Boundary terms in a cluster bound for the Kondo lattice model on the tetrahelix at n = 3/8

Spin-½ electrons move on an infinite one-dimensional lattice. Each site i also has a localized spin ½, labelled i′. The bonds are of three types:
  α (first neighbours): j–(j+1), with t = 1
  β (second neighbours): j–(j+2), with t = 0.25
  γ (third neighbours): j–(j+3), with t = 0.5
Each site has six bonds.

  H = −Σ_bonds t T_ij + Σ_sites J_K S_i·S_i′,

with T_ij = Σ_σ (c†_iσ c_jσ + h.c.), n_i = n_i↑ + n_i↓ and S_i the spin at i. Here J_K = 1. There are n = 3/8 electrons per site, and e is the ground-state energy per site.

Take 4 consecutive sites, numbered 1 to 4. Which equalities between the means of equivalent operators raise its lower bound on e most, starting from equal weights?

Bounds are rounded outwards (lower ones down, upper ones up). Gaps and percentages come from the printed numbers.

Averaging a ground state over the lattice's symmetries keeps its energy and gives equivalent terms equal means. So if a cluster operator h has the same total coefficient, for each type of term, as one cell of H − μ Σ n_i, then e − 0.375μ = ⟨h⟩, which is at least the lowest level λ of h over all sectors of particle number and Sᶻ. Each bound has its own best μ, and a cluster's means refer to a mixture of the lowest states of h with the right density. The cluster has the bonds α 12 23 34, β 13 24, γ 14. Equal weights give
  h = −(1/3)(T_12 + T_23 + T_34) − 0.125(T_13 + T_24) − 0.5 T_14 + 0.25(S_1·S_1′ + S_2·S_2′ + S_3·S_3′ + S_4·S_4′) − μ[0.25(n_1 + n_2 + n_3 + n_4)],
and e ≥ −1.3912 at μ ≈ −3.21. The largest sector has 346 states. Some of the means that should agree are (uncertified)
  S_1·S_1′ −0.107, S_2·S_2′ −0.072;
  T_12 0.723, T_23 0.608;
  n_1 0.442, n_2 0.308.

Upper bounds come from trial states. Uncorrelated sites, filled at random so as to minimize just the on-site terms, have energy −0.28125. A Fermi sea among frozen local spins (hardly any net spin) gives e ≤ −1.0701. Matrix-product states of bond dimension 16, 40 and 100 give e ≤ −1.0790, −1.0897 and −1.0913. A gap is the distance from a lower bound to −1.0913, relative to the energy −0.28125 + 1.0913 ≈ 0.8101 gained over the uncorrelated sites.

If operators F and G are equivalent in the lattice, a multiple of F − G may be added to h, and the best one forces ⟨F⟩ = ⟨G⟩. Below, operators are averaged over the permutations generated by (1 4)(2 3). We write Y_ij = Σ_σ (c†_iσ c_jσ + h.c.)(n_i,−σ − n_j,−σ)² and S_ij = ½ c†_i σ c_j + h.c. (σ being the Pauli matrices). For the five types of operator whose means disagree most, among simple ones on up to three orbitals, imposing just the most violated relation gives
  S_2′·S_3′ − S_1′·S_2′, with mean 0.148: e ≥ −1.3911;
  n_1 − n_2, with mean 0.134: e ≥ −1.3802;
  T_12 − T_23, with mean 0.115: e ≥ −1.3820;
  n_1 S_2′·S_3′ − n_2 S_3′·S_4′, with mean 0.085: e ≥ −1.3910;
  Y_12 − Y_23, with mean 0.074: e ≥ −1.3864.
Each step below makes such trials and keeps the best, reoptimizing all coefficients.
step | F | G | ⟨F⟩, ⟨G⟩ before | both after | lower bound | its rise as a share of the starting gap
1 | n_1 | n_2 | 0.442, 0.308 | 0.375 | −1.3802 | 3.7%
2 | S_2′·S_3′ | S_1′·S_2′ | 0.191, 0.039 | 0.123 | −1.3800 | 0.1%
3 | S_1·S_1′ | S_2·S_2′ | −0.088, −0.093 | −0.090 | −1.3800 | 0%
4 | S_2′·S_12 | S_1′·S_12 | −0.126, −0.132 | −0.129 | −1.3799 | 0.03%

Steps 2 and 4 bring in operators that h did not contain. Rounded to three decimals, the final certificate, at μ = −3.19, adds to h
  0.178(n_1 − n_2) + 0.002(S_2′·S_3′ − S_1′·S_2′) + 0.055(S_1·S_1′ − S_2·S_2′) + 0.025(S_2′·S_12 − S_1′·S_12).
With 0, 1, 2, … electrons the lowest levels are about −0.002, −0.184, −0.184, 0.53, 1.33, 2.29, 3.36, 4.76, 6.38. The proved minimum gives e ≥ −0.1837 − 3.19 × 0.375 ≥ −1.3800. A separate certificate, not shown, has less rounded coefficients, and its own minimum over all particle numbers gives −1.3799.

Optimizing the weights of H's terms imposes 3 relations and gives −1.3800. Whole families (on any orbitals, primed or not), with d_i = n_i↑ n_i↓, P_ij = c†_i↑ c†_i↓ c_j↓ c_j↑ + h.c., X_ij = Σ_σ (c†_iσ c_jσ + h.c.) n_i,−σ and R_kij = c†_k↑ c†_k↓ (c_i↓ c_j↑ + c_j↓ c_i↑) + h.c., add to that:
family | more relations | lower bound | share of that gap closed
+ S_i·S_j | 5 | −1.3798 | 0.1%
+ S_k·S_ij | 5 | −1.3798 | 0.1%
+ n_k S_i·S_j | 14 | −1.3798 | 0.1%
+ the families on up to two orbitals together | 16 | −1.3798 | 0.1%
+ the families on up to three orbitals together | 52 | −1.3797 | 0.1%
The single families' largest mismatches at the optimized weights are S_2′·S_3′ 0.151 against S_1′·S_2′ 0.093; S_2′·S_12 −0.125 against S_1′·S_12 −0.132; n_1 S_2′·S_3′ 0.046 against n_2 S_3′·S_4′ 0.016.
The families d_k S_i·S_j, d_i, n_i n_j, P_ij, X_ij, Y_ij, n_i d_j, d_i d_j, n_k T_ij, R_kij and d_k T_ij, with 28 relations in all, gain next to nothing alone and have no row. The last row took 0.1 s from a warm start, and the four chosen relations reach 98% of its gain over their starting point.

The gap 0.2884 of the best bound splits among the terms of H by the difference of their uncertified means:
term | coefficient per site | mean in the bound | in the best trial state | part of the gap
S_i·S_i′ | 1 | −0.08957 | −0.06359 | 0.0260
T_ij on α bonds | −1 | 0.73852 | 0.68896 | 0.0496
T_ij on β bonds | −0.25 | 0.72909 | 0.56136 | 0.0419
T_ij on γ bonds | −0.5 | 0.73853 | 0.39693 | 0.1708
These approximate parts add up to 0.2883.

Result: −1.3797 ≤ e ≤ −1.0913, a gap of 36%. The lower bound comes from adding the families on up to three orbitals together, by a separate certificate that is not shown. The best mean-field energy found, −1.0701, is too high by 0.0212 to 0.3096.